A bound from hypervirial identities for an octic potential in three dimensions

(a) A particle in three dimensions has H = −∇² + V with V = r⁸/2 + 2r⁴ − 2r² (ħ²/2m = 1). E₀ is its lowest energy with angular momentum ℓ = 1. Bound E₀ from below using only the relations between the moments of an eigenstate.
(b) As in (a), with ℓ = 2.

Bounds are rounded outwards (lower ones down, upper ones up). Gaps and percentages come from the rounded numbers as printed.

(a) Writing ψ = rYf(r), with Y a spherical harmonic, makes f a radial function in 5 dimensions, with ∇²f = f″ + 4f′/r and weight r⁴.

In an eigenstate the commutator of H with rⁿ⁺¹ d/dr averages to zero. Eliminating f′² by the equation of motion leaves E⟨rⁿ⟩ = ⟨rⁿV + rⁿ⁺¹V′/(2n + 2)⟩ − (n(n − 3)(n + 3)/(4(n + 1)))⟨rⁿ⁻²⟩. A combination of these reads E⟨w⟩ = ⟨wU⟩, and if its weight w(r) is positive then E ≥ inf U.

Here
  n = 2: E⟨r²⟩ = ⟨7r¹⁰/6 + 10r⁶/3 − 8r⁴/3 + 5/6⟩
The weight w = r² gives wU = 7r¹⁰/6 + 10r⁶/3 − 8r⁴/3 + 5/6, and
  r²(U − 57/50) = 7r¹⁰/6 + 10r⁶/3 − 8r⁴/3 − 57r²/50 + 5/6 = (r² − 3/5)²(7r⁶/6 + 7r⁴/5 + 689r²/150 + 428/375) + (6/5)(r² − 89/150)² ≥ 0
so E₀ ≥ 57/50 = 1.14.

Add
  n = 4: E⟨r⁴⟩ = ⟨9r¹²/10 + 14r⁸/5 − 12r⁶/5 − 7r²/5⟩
  n = 6: E⟨r⁶⟩ = ⟨11r¹⁴/14 + 18r¹⁰/7 − 16r⁸/7 − 81r⁴/14⟩
The weight w = r⁶ − 19r⁴/6 + 8r²/3 = r²(r² − 19/12)² + 23r²/144 gives wU = 11r¹⁴/14 − 57r¹²/20 + 358r¹⁰/63 − 1171r⁸/105 + 742r⁶/45 − 1625r⁴/126 + 133r²/30 + 20/9, and
  r²(6r⁴ − 19r² + 16)(U − 15/4) = 33r¹⁴/7 − 171r¹²/10 + 716r¹⁰/21 − 2342r⁸/35 + 2293r⁶/30 − 515r⁴/84 − 167r²/5 + 40/3 = (r² − 2/3)²[r²(r² − 3/2)²(33r⁴/7 + 233r²/70 + 7123/420) + (3967/840)(r² − 5/2)² + 73r²/240 + 325/672] + 8369r⁶/3780 + 3229r⁴/3780 ≥ 0
so E₀ ≥ 15/4 = 3.75.

Upper bound. The mean energy of any trial state is at least E₀. The state f = e^(−ar²/2) has ⟨rⁿ⁺²⟩/⟨rⁿ⟩ = (n + 5)/(2a), and kinetic energy 5a/2. So ⟨H⟩ = 5a/2 + 3465/(32a⁴) + 35/(2a²) − 5/a, which has a minimum near a = 3.01, and a = 3 gives E₀ ≤ 15/2 + 385/288 + 35/18 − 5/3 = 875/96 < 9.12.

A more flexible state does better. Take f = (1 + 3r²)φ with φ = e^(−9r²/4), so that f′/φ = 3r/2 − 27r³/2. Averaging over the normalized φ², ⟨rⁿ⁺²⟩/⟨rⁿ⟩ = (n + 5)/9, so ⟨r²⟩ = 5/9, ⟨r⁴⟩ = 35/81, ⟨r⁶⟩ = 35/81, ⟨r⁸⟩ = 385/729, ⟨r¹⁰⟩ = 5005/6561 and ⟨r¹²⟩ = 25025/19683. Then
  norm = ⟨9r⁴ + 6r² + 1⟩ = 35/9 + 10/3 + 1 = 74/9
  kinetic = ⟨729r⁶/4 − 81r⁴/2 + 9r²/4⟩ = 315/4 − 35/2 + 5/4 = 125/2
  potential = ⟨9r¹²/2 + 3r¹⁰ + 37r⁸/2 − 6r⁶ − 10r⁴ − 2r²⟩ = 25025/4374 + 5005/2187 + 14245/1458 − 70/27 − 350/81 − 10/9 = 21335/2187
and E₀ ≤ (125/2 + 21335/2187)/(74/9) < 8.79.

So 3.75 ≤ E₀ ≤ 8.79, a gap of 55% of the height above the bottom of the well (9.12). Numerically (uncertified) E₀ ≈ 8.649. On the same scale the lower bounds 1.14 and 3.75 miss it by 82% and 54%, and the upper bounds 9.12 and 8.79 by 5.2% and 1.5%.

(b) Writing ψ = r²Yf(r), with Y a spherical harmonic, makes f a radial function in 7 dimensions, with ∇²f = f″ + 6f′/r and weight r⁶.

Eliminating f′² by the equation of motion leaves E⟨rⁿ⟩ = ⟨rⁿV + rⁿ⁺¹V′/(2n + 2)⟩ − (n(n − 5)(n + 5)/(4(n + 1)))⟨rⁿ⁻²⟩.

Here
  n = 2: E⟨r²⟩ = ⟨7r¹⁰/6 + 10r⁶/3 − 8r⁴/3 + 7/2⟩
The weight w = r² gives wU = 7r¹⁰/6 + 10r⁶/3 − 8r⁴/3 + 7/2, and
  r²(U − 4) = 7r¹⁰/6 + 10r⁶/3 − 8r⁴/3 − 4r² + 7/2 = r²(r² − 1)²(7r⁴/6 + 7r²/3 + 41/6) + (26/3)(r² − 5/8)² + 11/96 ≥ 0
so E₀ ≥ 4.

Add
  n = 4: E⟨r⁴⟩ = ⟨9r¹²/10 + 14r⁸/5 − 12r⁶/5 + 9r²/5⟩
  n = 6: E⟨r⁶⟩ = ⟨11r¹⁴/14 + 18r¹⁰/7 − 16r⁸/7 − 33r⁴/14⟩
The weight w = r⁶ − 4r⁴ + 5r² = r²(r² − 2)² + r² gives wU = 11r¹⁴/14 − 18r¹²/5 + 353r¹⁰/42 − 472r⁸/35 + 394r⁶/15 − 659r⁴/42 − 36r²/5 + 35/2, and
  r²(r⁴ − 4r² + 5)(U − 5) = 11r¹⁴/14 − 18r¹²/5 + 353r¹⁰/42 − 472r⁸/35 + 319r⁶/15 + 181r⁴/42 − 161r²/5 + 35/2 = (r² − 1)²[(r² − 2)²(11r⁶/14 + 39r⁴/35 + 23r²/5 + 35/8) + 1661r⁴/840 + 19r²/10] + 29r¹⁰/105 + 284r⁸/105 ≥ 0
so E₀ ≥ 5.

Upper bound. The state f = e^(−ar²/2) has ⟨rⁿ⁺²⟩/⟨rⁿ⟩ = (n + 7)/(2a), and kinetic energy 7a/2. So ⟨H⟩ = 7a/2 + 9009/(32a⁴) + 63/(2a²) − 7/a, which has a minimum near a = 3.39, and a = 7/2 gives E₀ ≤ 49/4 + 1287/686 + 18/7 − 2 = 20165/1372 < 14.70.

A more flexible state does better. Take f = (1 + 3r²)φ with φ = e^(−9r²/4), so that f′/φ = 3r/2 − 27r³/2. Averaging over the normalized φ², ⟨rⁿ⁺²⟩/⟨rⁿ⟩ = (n + 7)/9, so ⟨r²⟩ = 7/9, ⟨r⁴⟩ = 7/9, ⟨r⁶⟩ = 77/81, ⟨r⁸⟩ = 1001/729, ⟨r¹⁰⟩ = 5005/2187 and ⟨r¹²⟩ = 85085/19683. Then
  norm = ⟨9r⁴ + 6r² + 1⟩ = 7 + 14/3 + 1 = 38/3
  kinetic = ⟨729r⁶/4 − 81r⁴/2 + 9r²/4⟩ = 693/4 − 63/2 + 7/4 = 287/2
  potential = ⟨9r¹²/2 + 3r¹⁰ + 37r⁸/2 − 6r⁶ − 10r⁴ − 2r²⟩ = 85085/4374 + 5005/729 + 37037/1458 − 154/27 − 70/9 − 14/9 = 80227/2187
and E₀ ≤ (287/2 + 80227/2187)/(38/3) < 14.23.

So 5.00 ≤ E₀ ≤ 14.23, a gap of 63% of the height above the bottom of the well (14.6). Numerically (uncertified) E₀ ≈ 14.090. On the same scale the lower bounds 4.00 and 5.00 miss it by 69% and 62%, and the upper bounds 14.70 and 14.23 by 4.2% and 0.96%.